Size consistency of a 2-RDM bound: 3 electrons in 3 orbitals of the radical cation of hydrazoic acid with its N2–N1–H angle at 155°, far from a copy

A. HN₃⁺, the radical cation of hydrazoic acid (SMILES N=[N+]=[N-], with its heavy atoms numbered from the left), with its N2–N1–H angle set to 155°. Bond lengths in Å: N1–H 1.02. We keep 3 electrons in 3 localized ROHF/cc-pVDZ orbitals of the doublet, and freeze the other 18. Filled in the mean field: 1 = σ(N1–H). Half filled: 2 = p(N1) − p(N3). Empty: 3 = σ*(N1–H).

B is a copy of A, with orbitals 4, 5 and 6.

H = Σ h_pq E_pq + ½ Σ (pq|rs)(E_pq E_rs − δ_qr E_ps), where E_pq = a_p†a_q + b_p†b_q, and a and b annihilate up and down electrons. Our bounds are for this finite model, defined by these rounded integrals, with h_pq = h_qp, (pq|rs) = (qp|rs) = (rs|pq) and all others zero. All energies are in millihartree.
h11 = −2522, h22 = −1785, h33 = −1376, h44 = −2522, h55 = −1785, h66 = −1376, h13 = −182, h46 = −182
(11|11) = 787, (11|22) = 516, (11|33) = 661, (22|22) = 539, (22|33) = 424, (33|33) = 677, (44|44) = 787, (44|55) = 516, (44|66) = 661, (55|55) = 539, (55|66) = 424, (66|66) = 677
(12|12) = 53, (13|13) = 148, (23|23) = 20, (45|45) = 53, (46|46) = 148, (56|56) = 20
(11|13) = 82, (22|13) = 114, (33|13) = −21, (44|46) = 82, (55|46) = 114, (66|46) = −21
(12|23) = 28, (45|56) = 28

A and B are so far apart that they don't interact, but we treat them as one system, with one electron removed, so N = 5. Does the error of a lower bound add over the two, and how cheaply can we bound the energy E of the lowest doublet to within 0.7, using no density matrix that covers a whole molecule? The variational 2-RDM (two-electron reduced density matrix) lower bound, or bootstrap, is a semidefinite program. Its unknowns are the one- and two-body moments (expectation values), and it minimizes ⟨H⟩ under conditions that the true state meets. The moments that it finds, the minimizer, need not be those of any state. They can be taken real, and averaged over spin rotations, the changes of orbitals' signs that leave H unchanged and a common phase of A's orbitals. For an open shell, averaging over rotations makes the program smaller but the bound weaker. We start with the sum rules ⟨N⟩ = 5, ⟨E_pq N⟩ = 5⟨E_pq⟩ and ⟨S²⟩ = ¾, and with ⟨O†O⟩ ≥ 0 for every O that removes two electrons (the P condition), adds two (Q) or moves one (G). At each step we try further conditions, going on to larger ones, up to a limit, if none gains much. We shortlist them by their results, and from that list keep the cheapest that meets the target, or else the cheapest that gains at least three quarters as much as the best.

For orbital 1, say, n1 = E11, m1 = 2 − n1, q1 = n1 − 1, S1 is its spin, and z1, s1 and d1 project on zero, single and double occupation. A configuration lists the number of electrons in each orbital. The upper bound comes from a trial state, here an equal mixture of the two degenerate lowest doublet eigenvectors, at −9357.74. Its main configurations, with their weights rounded down, are 210200 48.8%, 200210 48.8%, 101210 0.56%, 210101 0.56%, 012200 0.26%, 200012 0.26%. Numbers are computed in floating point unless they are called proved. Proved bounds are rounded outwards. Unproved energies and gains can be off by 1 in their last digit, as we round them so that they add up. Working uses the printed numbers, an expectation value given without working uses the unrounded moments, and a 0 may be a small number rounded.

The best way to share the electrons is A with 2 electrons and spin 0, at −4282.36, and B with 3 electrons and spin ½, at −5075.38, or the reverse. On each alone, P, Q and G leave gaps of 0.00 and 0.56, which add up to 0.56. H has no terms that link A and B, so equally good minimizers can differ in the moments that do, and a difference or violation there may cost no energy.

Step 1. P, Q and G give −9392.19, which leaves a gap of 34.45. We show a few of the moments, rounded, in units of 10⁻³. We mostly pick ones that differ a lot from the trial state's, or that a test below depends on.
moment | meaning | trial state | minimizer
m1 | holes in σ(N1–H) of A | 17 | 53
m4 | holes in σ(N1–H) of B | 17 | 53
s5 | orbital 5 singly occupied | 500 | 513
m4n6 | holes in σ(N1–H) of B times electrons in σ*(N1–H) of B | 23 | 59
m4q5 | holes in σ(N1–H) of B times excess electrons in orbital 5 | −6 | 48
n3q5 | electrons in σ*(N1–H) of A times excess electrons in orbital 5 | −6 | 29
E31² | a pair from σ(N1–H) of A to σ*(N1–H) of A | −125 | −221
Against the trial state, the minimizer changes the terms of H that move no electrons by −5.4. Among the others, it saves most on moving a pair from σ(N1–H) of A to σ*(N1–H) of A (−14.1), then a pair from σ(N1–H) of B to σ*(N1–H) of B (−14.1), then a pair from σ(N1–H) of A to orbital 2 (−4.5).

From the trial state to the minimizer, A's mean number of electrons goes 2.5000 → 2.5000, its variance 0.2500 → 0.1209 and its squared spin 0.3750 → 0.3833. A's energy changes by −17.227, and B's by −17.227.

At each step we separately build a bound on each molecule's own energy, and may reserve a numbered test for one of them, even if other kinds of test promise more. To find the other numbered tests, we scan thousands of simple inequalities at the minimizer, and pick a few that it breaks, favouring short ones with a large estimated gain.

(1) X = m4 − q5 − n6, or 3 less the electrons in molecule B, takes integer values, so X² ≥ X.
⟨X⟩ = ⟨m4 − q5 − n6⟩ = 53 − (−478) − 31 = 500
⟨X²⟩ = ⟨1 + m4 + n6 + 2 z4 − s5 + 2 d6 − 2 m4q5 − 2 m4n6 + 2 q5n6⟩ = 1000 + 53 + 31 + 2(21) − 513 + 2(13) − 2(48) − 2(59) + 2(−28) = 369
⟨½X(X − 1)⟩ = ½(369) − ½(500) = −65.5, which is impossible. The trial state gives 0.

(2) An orbital that is empty or doubly occupied acts as a spin ½ (Anderson's pseudospin), which adding a pair flips. W = ¼[(n3 − 1)(n5 − 1) + (E35² + E53²)] is a product of the pseudospins of σ*(N1–H) of A and orbital 5. It is ¼ or −¾ if neither is singly occupied, and otherwise 0. So W ≤ ¼(1 − s5).
⟨¼(1 − s5) − W⟩ = ⟨¼ + ¼ q5 − ¼ s5 − ¼ n3q5 − ½ E35²⟩ = 250 + ¼(−478) − ¼(513) − ¼(29) − ½(0) = −5, which is impossible. The trial state gives 2.1.

(3) Let F be the part of H on molecule B.
Diagonalizing it for each number of electrons and spin that can occur there, and rounding down to eighths, shows that F is at least: (0, 0) 0, (1, ½) −2550.25, (2, 0) −4282.375, (2, 1) −3852.5, (3, ½) −5075.5, (3, 3/2) −4303, (4, 0) −5361, (4, 1) −4861.125, (5, ½) −4711, (6, 0) −3401.
With X = n4 + n5 + n6 − 3, it follows that F ≥ L = −5075.5 − 793 X. This is a subsystem constraint.
As plain numbers, the minimizer has ⟨F⟩ = −4696.1 and ⟨X⟩ = −0.5, so ⟨F − L⟩ = −4696.1 + 5075.5 + 793(−0.5) = −17.1, which is impossible. The trial state gives 0.13.

Erdahl's T1 condition is ⟨O†O + OO†⟩ ≥ 0 for any sum O of products of three annihilators. The three-body terms cancel. T2 is like T1, but for products of a creator followed by two annihilators. T2′ extends T2 by letting each of its two squares add its own single annihilators, on any of the same orbitals, to O. Braces limit O to some orbitals. Three sets in braces give the orbitals for each of O's three factors. Doublet or quartet limits O to that spin.
A condition's cost is its number of Lagrange multipliers: one for an equation or inequality, and r(r + 1)/2 for each spin block with r rows, which makes 2034 for P, Q and G. Its least eigenvalue is that of its matrix at the current minimizer, in the moments' units, with a row for each distinct product of operators. Its gain is the rise in the bound when we add it and solve again.
We usually include T1 or T2 on one whole molecule, drawn at random. To search for good orbitals for another condition, we estimate the gains of many choices, solve with up to three of the most promising, and list the best. Other candidates may just take the orbitals of a numbered test. In all we solve with 19 conditions, and list 10.
condition | cost | least eigenvalue | gain
(1) alone | 1 | – | 26.30
(3) alone | 1 | – | 16.35
(1) for every choice of orbitals | 20 | – | 26.32
(2) for every choice of orbitals | 30 | – | 1.31
T1 on {4,5,6} | 37 | −23 | 25.40
T2 on {3,5} | 39 | −10 | 1.22
quartet T2 on {2,4,6} | 45 | −15 | 4.02
T2 on {4,5}†{1}{2,3} | 46 | −15 | 6.37
T2′ on {3,5} | 81 | −10 | 1.22
T2 on {4,5,6} | 423 | −1.5 | 0.46
We keep (1) alone, and the gap falls to 8.15.

Step 2. The unit is now 10⁻⁴.
moment | meaning | trial state | minimizer
z1 | σ(N1–H) of A empty | 51 | 94
m1m4 | holes in σ(N1–H) of A times holes in σ(N1–H) of B | 3 | 303
m1n6 | holes in σ(N1–H) of A times electrons in σ*(N1–H) of B | 2 | 223
S1·S3 | spin correlation of σ(N1–H) of A and σ*(N1–H) of A | −41 | −27
E31² | a pair from σ(N1–H) of A to σ*(N1–H) of A | −1252 | −1460

A's mean number of electrons goes 2.5000 → 2.5000, its variance 0.2500 → 0.2500 and its squared spin 0.3750 → 0.3696. A's energy changes by −4.074, and B's by −4.074.

(4) The spin of σ*(N1–H) of A can couple to σ(N1–H) of A only while that holds one electron, and S1·S3 is −¾ in a singlet and ¼ in a triplet. So S1·S3 ≥ −¾ s1.
⟨¾ s1 + S1·S3⟩ = ¾(27) + (−27) = −6.75, which is impossible. The trial state gives 8.8.

(5) W = 2 S1·S3 + S1·S2 vanishes unless σ(N1–H) of A has an unpaired electron. If only orbital 3 has one too, W ≥ −3/2, and if only 2 has, W ≥ −¾. If both have, W is ¾ in the quartet and −¾ ± ½√3 in the doublets. So, rounding down, W ≥ −(13/8) s1.
⟨(13/8) s1 + 2 S1·S3 + S1·S2⟩ = (13/8)(27) + 2(−27) + (−28) ≈ −38, which is impossible. The trial state gives 23.4. Mixing in 38/61.4 ≈ 62% of the trial state would repair it, so alone it can close at most that much of the gap.

The Brillouin conditions are ⟨[H, E_pq]⟩ = 0, which holds in any eigenstate.
We solve with 16 conditions, and list 8.
condition | cost | least eigenvalue | gain
(5) alone | 1 | – | 0.27
Brillouin conditions | 15 | – | 0.00
(4) for every choice of orbitals | 30 | – | 0.21
T1 on {4,5,6} | 37 | −61 | 3.09
T2 on {1,3} | 39 | −4.6 | 0.07
quartet T2 on {4,5,6} | 45 | −34 | 1.44
(5) for every choice of orbitals | 120 | – | 0.75
T2′ on {1,3}†{2}{1,2,3} | 146 | −38 | 1.82
We keep T1 on {4,5,6}, and the gap falls to 5.06.

Step 3.
moment | meaning | trial state | minimizer
z1 | σ(N1–H) of A empty | 51 | 90
m1m4 | holes in σ(N1–H) of A times holes in σ(N1–H) of B | 3 | 162
S1·S2 | spin correlation of σ(N1–H) of A and orbital 2 | −2 | −43
E31² | a pair from σ(N1–H) of A to σ*(N1–H) of A | −1252 | −1474
E54E65 | electrons from σ(N1–H) of B to orbital 5 and from orbital 5 to σ*(N1–H) of B | −240 | −378

A's mean number of electrons goes 2.5000 → 2.4875, its variance 0.2500 → 0.2498 and its squared spin 0.3750 → 0.3564. A's energy changes by +5.35, and B's by −10.41.

(6) The spin of σ(N1–H) of A can't pair fully with orbital 2 and σ*(N1–H) of A at once. They have spin j ≤ 1, and its product with a spin ½ is at least −(j + 1)/2. So S1·(S2 + S3) ≥ −s1.
⟨s1 + S1·S2 + S1·S3⟩ = 33 + (−43) + (−35) = −45, which is impossible. The trial state gives 22.9. So alone it can close at most 45/67.9 ≈ 66% of the gap.

(7) Let F be the part of H on molecule B.
Diagonalizing it for each number of electrons and spin that can occur there shows that F is at least: (0, 0) 0, (1, ½) −2550.25, (2, 0) −4282.375, (2, 1) −3852.5, (3, ½) −5075.5, (3, 3/2) −4303, (4, 0) −5361, (4, 1) −4861.125, (5, ½) −4711, (6, 0) −3401.
With X = n4 + n5 + n6 − 3 and T = S4 + S5 + S6, it follows that F ≥ L = −5183.5 − 540 X + 361 X² + 144 T².
As plain numbers, the minimizer has ⟨F⟩ = −4689.27, ⟨X⟩ = −0.4875, ⟨X²⟩ = 0.4875 and ⟨T²⟩ = 0.3844, so ⟨F − L⟩ = −4689.27 + 5183.5 + 540(−0.4875) − 361(0.4875) − 144(0.3844) ≈ −0.36, which is impossible. The trial state gives 0.13. So alone it can close at most 0.36/0.49 ≈ 73% of the gap.

We solve with 20 conditions, and list 10.
condition | cost | least eigenvalue | gain
(7) alone | 1 | – | 0.36
(6) alone | 1 | – | 0.77
Brillouin conditions | 15 | – | 0.00
T1 on {1,2,3} | 37 | −72 | 4.03
T2 on {1,3} | 39 | −6.6 | 0.17
quartet T2 on {1,2,3} | 45 | −41 | 1.98
(6) for every choice of orbitals | 60 | – | 0.77
T2′ on {1,3} | 81 | −6.6 | 0.18
T2′ on {1,3}†{2}{1,3} | 115 | −33 | 1.92
T2 on {1,2,3} | 423 | −67 | 3.11
The last addition has raised the gain of T2 on {1,3} from 0.07 to 0.17. We keep T1 on {1,2,3}, and the gap falls to 1.03.

Step 4.
moment | meaning | trial state | minimizer
m1m4 | holes in σ(N1–H) of A times holes in σ(N1–H) of B | 3 | 142
m1n6 | holes in σ(N1–H) of A times electrons in σ*(N1–H) of B | 2 | 90
E31 | an electron from σ(N1–H) of A to σ*(N1–H) of A | 637 | 628
E31² | a pair from σ(N1–H) of A to σ*(N1–H) of A | −1252 | −1281
E21E32 | electrons from σ(N1–H) of A to orbital 2 and from orbital 2 to σ*(N1–H) of A | −240 | −370
Against the trial state, the minimizer changes the terms of H that move no electrons by +1.38. Among the others, it saves most on moving an electron from σ(N1–H) of A to σ*(N1–H) of A (−0.82), then an electron from σ(N1–H) of B to σ*(N1–H) of B (−0.82), then a pair from σ(N1–H) of A to σ*(N1–H) of A (−0.42).

A's mean number of electrons goes 2.5000 → 2.5000, its variance 0.2500 → 0.2500 and its squared spin 0.3750 → 0.3750. A's energy changes by −0.517, and B's by −0.517.

(8) Let F be the part of H on molecule A.
Diagonalizing it for each number of electrons and spin that can occur there shows that F is at least: (0, 0) 0, (1, ½) −2550.25, (2, 0) −4282.375, (2, 1) −3852.5, (3, ½) −5075.5, (3, 3/2) −4303, (4, 0) −5361, (4, 1) −4861.125, (5, ½) −4711, (6, 0) −3401.
With X = n1 + n2 + n3 − 3 and T = S1 + S2 + S3, it follows that F ≥ L = −5183.5 − 540 X + 361 X² + 144 T².
As plain numbers, the minimizer has ⟨F⟩ = −4679.39, ⟨X⟩ = −0.5, ⟨X²⟩ = 0.5 and ⟨T²⟩ = 0.375, so ⟨F − L⟩ = −4679.39 + 5183.5 + 540(−0.5) − 361(0.5) − 144(0.375) = −0.39, which is impossible. The trial state gives 0.13. So alone it can close at most 0.39/0.52 ≈ 75% of the gap.

We solve with 12 conditions, and list 6.
condition | cost | least eigenvalue | gain
(8) alone | 1 | – | 0.37
Brillouin conditions | 15 | – | 0.00
T1 on {1,2,4} | 37 | 14 | 0.00
T2 on {1,2} | 39 | 23 | 0.00
quartet T2 on {4,5,6} | 45 | −4.7 | 0.24
T2 on {1,2,3} | 423 | −7.3 | 0.31
We keep (8) alone, and the gap falls to 0.66.

We can ask that a few orbitals have a positive reduced density matrix, with only the electron numbers and spins that the other orbitals can complete. Its higher moments are new unknowns, shared with any other condition on those orbitals.
In place of our additions, the density matrices of {1,2,3} and {4,5,6} would treat each molecule exactly, cost 208 and leave 0.00. Since H conserves A's number of electrons, we could also fix it with further sum rules, and take the least of the bounds for all possible numbers. For those nearest the trial state's, P, Q and G alone then give −7911.17 for 1, −9358.35 for 2, −9358.35 for 3 and −7911.17 for 4.

Our four additions cost 76, and meet the target. Leaving out each addition in turn would lose 0.42, 4.04, 3.71 and 0.37. For comparison, P, Q and G would leave 1.08 with all of T1 at a cost of 2695, or 21.59 with all of T2′ at a cost of 30201.

For the member of the multiplet with Sz = S, which S₊ annihilates, instead of the average over rotations, P, Q and G alone would cost 5772 and leave an energy gap of 13.15.

For the conditions that we kept, the Lagrange multipliers write H as a constant plus terms with nonnegative expectation values (a sum-of-squares certificate, too long to print). Rounding them and the trial state, checking in exact arithmetic and rounding the result outwards proves −9358.40 ≤ E ≤ −9357.73.
Evaluating the certificate in the trial state shows where the remaining gap is, rounded so as to add up: 0.13 in P, 0.18 in G, 0.22 in T1 on {4,5,6} and 0.13 in (8). The other conditions have under 0.01 each.